Quantum bond vibrations in an acyclic C₁₄H₁₆⁺ skeleton

In a Su–Schrieffer–Heeger model without Coulomb terms, 13 π electrons in all, each of spin ½, move on 14 carbon atoms, bonded along 1–2–3–4–5–6–7–8–9–10–11, 3–14, 6–13, 9–12. The one-electron matrix h has −t on each of the 13 bonds, and each t is the coordinate of its own untruncated oscillator, with the potential (t − 1)²/κ and the quantum ω. In units of an unstrained bond's hopping, κ = 0.5 and ω = 0.05. Enclose the ground energy E, counted from the free oscillators' zero-point energy.

Bounds are rounded outwards (lower ones down, upper ones up), and both terms of a bond's energy are rounded so as to lower it. The tables' gaps come from the printed numbers.

At t = 1, det(x + h) = (x − 1)(x + 1)(x⁴ − 4x² + 1)(x⁸ − 8x⁶ + 18x⁴ − 10x² + 1). The occupied Hückel levels are −2.109, −1.932, −1.672, −1.000, −0.794, −0.518, −0.357, the last singly, which before rounding give −16.405. A Lewis structure that doubles 1–2, 3–14, 4–5, 6–13, 7–8, 9–12, at t = 1.5, gives E ≤ −6·2.5 = −15.

At any geometry the electrons' energy is at least −tr|X| − μ, with X = h − μ, and tr|X| ≤ tr(A + XA⁻¹X)/2 for every matrix A > 0. That is quadratic in the t's, so H lies above a set of softened harmonic oscillators. For μ = 0 and a diagonal A, each atom adds −A/2. A bond gains −ct², with c the mean of 1/A on its two atoms, and its ground energy is −c/(1 − κc) + (ω/2)(√(1 − κc) − 1).
A = 1.9, as in McClelland's bound, gives E ≥ −14·0.95 − 13(0.7143 + 0.0036) = −22.6327. Better, take A = 1.4 on the five atoms with one bond, 1.9 on the six atoms with two bonds and 2.3 on the three atoms with three bonds:
two bonds of type 1–2: c = 165/266, 1 − κc = 367/532, energy −0.8992 − 0.0043
three bonds of type 1–3: c = 185/322, 1 − κc = 459/644, energy −0.8062 − 0.0039
two bonds of type 2–2: c = 10/19, 1 − κc = 14/19, energy −0.7143 − 0.0036
six bonds of type 2–3: c = 210/437, 1 − κc = 332/437, energy −0.6326 − 0.0033
So E ≥ −(5·1.4 + 6·1.9 + 3·2.3)/2 − 2·0.9035 − 3·0.8101 − 2·0.7179 − 6·0.6359 = −22.1385.

From above, relaxing the bonds to t = 1 + κp, with p the bond order, moves the levels to −2.71, −2.49, −2.16, −1.43, −1.17, −0.80, −0.56, at an elastic cost of 2.853. From the unrounded levels, that determinant gives E ≤ −19.225, and mixing in states with one phonon and one electron–hole pair gives E ≤ −19.243 (30 ms). The tables give upper minus lower bound relative to the upper bound's gain over Hückel, here 2.838. The choice A = |X|, with μ at the Fermi level, makes the inequality exact at one geometry, but here μ lies on the half-filled level, so |X| is singular. The first two rows are worked above, and the last bound is a separate certificate with a full matrix A.
A | E ≥ | gap
a number | −22.6327 | 119%
by number of bonds | −22.1385 | 102%
optimized (60 ms) | −19.433 | 6.7%

The optimized A leaves frequencies of 0.20, 0.36, 0.37, 0.54, 0.59, 0.66, 0.67, 0.73, 0.79, 0.81, 0.85, 0.86, 0.86 times ω. Against the determinant it loses 0.208, 43% of that in the potential's minimum and 57% in zero-point energy, while the phonon admixture gains 0.018. Uncertified:
bonds | relaxed t | mean t in the lower bound
1–2, 10–11 | 1.46 | 1.46
2–3, 9–10 | 1.18 | 1.18
3–4, 8–9 | 1.22 | 1.22
3–14, 9–12 | 1.40 | 1.39
4–5, 7–8 | 1.38 | 1.38
5–6, 6–7 | 1.23 | 1.22
6–13 | 1.35 | 1.36

one change | range of relaxed t | E ≥, optimized A | E ≤ | gap
ω = 0.03 | as above | −19.384 | −19.236 | 5.2%
ω = 0.3 | as above | −19.903 | −19.314 | 20%
ω = 0.5 | as above | −20.210 | −19.359 | 29%
ω = 1 | as above | −20.889 | −19.447 | 47%
κ = 0.1 | 1.04 to 1.09 | −17.028 | −16.968 | 11%
κ = 0.2 | 1.08 to 1.18 | −17.628 | −17.533 | 8.4%
κ = 0.3 | 1.11 to 1.28 | −18.228 | −18.101 | 7.5%
κ = 1.2 | 1.36 to 2.14 | −23.750 | −23.301 | 6.5%
κ = 1.5 | 1.42 to 2.43 | −25.650 | −25.064 | 6.8%